Density-matrix conditions for pentalene in the Pariser–Parr–Pople model

The molecule is C₈H₆, with the SMILES C1=CC2=CC=CC2=C1. Its eight carbons, numbered in that order, have one π orbital each, and the nine bonds are 1–2–…–8, 1–8 and 3–7. The Hamiltonian is H = −Σ tᵢⱼhᵢⱼ + U Σ nᵢ↑nᵢ↓ + Σ Vᵢⱼ(nᵢ − 1)(nⱼ − 1), where hᵢⱼ = Σσ (c†ᵢσ cⱼσ + h.c.) hops along a bond. The hopping tᵢⱼ is 2.2 eV on 3–7, and 2.4 eV on the other bonds, with U = 11.13 eV. The geometry is idealized as flat, with bonds of 1.4 Å and regular rings. The last sum has each pair of atoms once. At r Å apart, Vᵢⱼ is the Mataga–Nishimoto form U/(1 + Ur/14.4) rounded to 0.01 eV, which at the shortest distances gives 5.35 eV at 1.40 Å, 4.05 eV at 2.265 Å and 3.64 eV at 2.66 Å.

We bound E₀, the lowest energy of this finite lattice model with eight π electrons and any spin, by minimizing ⟨H⟩ under conditions that every two-electron density matrix obeys. The dual solutions are verified in interval arithmetic.

Bounds are rounded outwards (lower ones down, upper ones up). Gaps, gains and their percentages come from the printed numbers.

The Hückel levels are −5.535, −3.394, −2.468, −1.045, 0, 3.394, 4.380 and 4.668 eV, so eight free electrons close a shell below a gap of 1.045 eV. The best determinant found, which breaks spin symmetry with |n↑ − n↓| up to 0.57, gives E₀ ≤ −13.354 eV and a Lanczos vector of spin 0 over 4900 determinants gives E₀ ≤ −14.816 eV, a correlation energy of 1.462 eV.

Averaged over spin rotations and the four permutations of the atoms that preserve H, the one- and two-electron density matrices have 319 distinct entries, which fix ⟨H⟩ and are tied by ⟨Σnᵢ⟩ = 8 and ⟨c†c(Σnᵢ − 8)⟩ = 0. Condition D asks for ⟨A†A⟩ ≥ 0 for every combination A of products cc, which gives blocks of 36 singlet and 28 triplet pairs. Alone, it lets all 28 electron pairs take the ground state of two electrons with the one-body terms divided by 7, after the products of charges are expanded. That energy is at least −6.1443 eV for a singlet and −6.1229 eV for a triplet, so E₀ ≥ 116.12 + 28×(−6.1443) = −55.9204 eV. This puts 4.79 electrons in one orbital.

Q does the same for c†c†, and G for c†c less a constant, with 64 charge and 64 spin operators. T1 and T2 ask for ⟨A†A + AA†⟩ ≥ 0 with A made of ccc or of c†cc, in which three-electron terms cancel; T2 has 512 spin-½ and 224 spin-3/2 operators. Symmetry splits the blocks further.

conditions | largest block | seconds | E₀ ≥ | gap/correlation energy
DQ | 13 | 0.3 | −21.285 | 442%
DG | 18 | 0.7 | −15.755 | 64%
DQG | 18 | 0.7 | −15.526 | 49%
DQG + T1 | 43 | 1.8 | −15.145 | 23%
DQG + T2 terms within a bond | 18 | 0.7 | −15.526 | 49%
DQG + T2 terms on any two atoms | 48 | 1.2 | −15.487 | 46%
DQG + T1 + T2 | 132 | 13 | −15.012 | 13%

The optima found violate the missing conditions by these lowest eigenvalues, for A with a unit vector of coefficients over distinct products of spin orbitals.

optimum | Q (singlet, triplet) | G (charge, spin) | T1 (spin ½, 3/2) | T2 (spin ½, 3/2)
D | −2.8, −2.8 | −11, −14 | −3.0, −3.0 | −14, −14
DQ | imposed | −2.6, −2.0 | −0.50, −0.50 | −2.6, −2.0
DG | −0.11, −0.022 | imposed | −0.12, −0.046 | −0.12, −0.053
DQG | imposed | imposed | −0.055, −0.027 | −0.049, −0.035
DQG + T1 | imposed | imposed | imposed | −0.0092, −0.012

A most violated T2 operator at the DQG optimum has 1%, 37% and 62% of its weight on one, two and three atoms. Of the 0.514 eV that T1 and T2 gain together, T1 alone brings 74% and T2 within bonds 0%. Taking one block out of DQG lowers its unrounded bound (in eV) by 4.828 for G's charge block, 0.559 for G's spin block, 0.197 for Q's singlets, 0.170 for D's singlets, 0.012 for D's triplets and 0.005 for Q's triplets. Some of the uncertified optimal moments compare with the symmetry-averaged trial state's as follows.

moment | DQ | DQG | all five | trial state
⟨n₁⟩ | 1.000 | 1.010 | 0.997 | 0.979
⟨n₂⟩ | 1.000 | 0.985 | 1.001 | 1.023
⟨n₃⟩ | 0.999 | 1.020 | 1.001 | 0.976
⟨n₁↑n₁↓⟩ | 0.0002 | 0.132 | 0.133 | 0.125
⟨n₂↑n₂↓⟩ | 0.006 | 0.119 | 0.136 | 0.150
⟨n₃↑n₃↓⟩ | 0.041 | 0.148 | 0.149 | 0.137
⟨h₁₂⟩ | 0.002 | 1.085 | 1.078 | 1.066
⟨h₂₃⟩ | 0.112 | 1.008 | 1.041 | 1.085
⟨h₃₇⟩ | 1.154 | 0.684 | 0.556 | 0.391
⟨S₁·S₂⟩ | 0.000 | −0.288 | −0.279 | −0.280
⟨S₂·S₃⟩ | −0.036 | −0.252 | −0.259 | −0.282
⟨S₃·S₇⟩ | −0.871 | −0.103 | −0.044 | 0.030
natural occupation 3 | 1.000 | 1.816 | 1.837 | 1.876
natural occupation 4 | 1.000 | 1.290 | 1.167 | 1.012
natural occupation 5 | 1.000 | 0.762 | 0.875 | 1.003
natural occupation 6 | 1.000 | 0.133 | 0.128 | 0.124

As the electron number N varies, the first three rungs give these lower bounds.

N | best determinant | trial spin | E₀ ≤ | DQ | DG | DQG | last gap/correlation energy
6 | −12.616 | 0 | −14.193 | −17.567 | −14.745 | −14.635 | 28%
7 | −15.367 | 1/2 | −17.064 | −21.969 | −18.031 | −17.875 | 48%
8 | −13.354 | 0 | −14.816 | −21.285 | −15.755 | −15.526 | 49%
9 | −5.476 | 1/2 | −6.926 | −11.031 | −8.054 | −7.668 | 51%
10 | 7.534 | 0 | 6.080 | 4.201 | 5.101 | 5.839 | 17%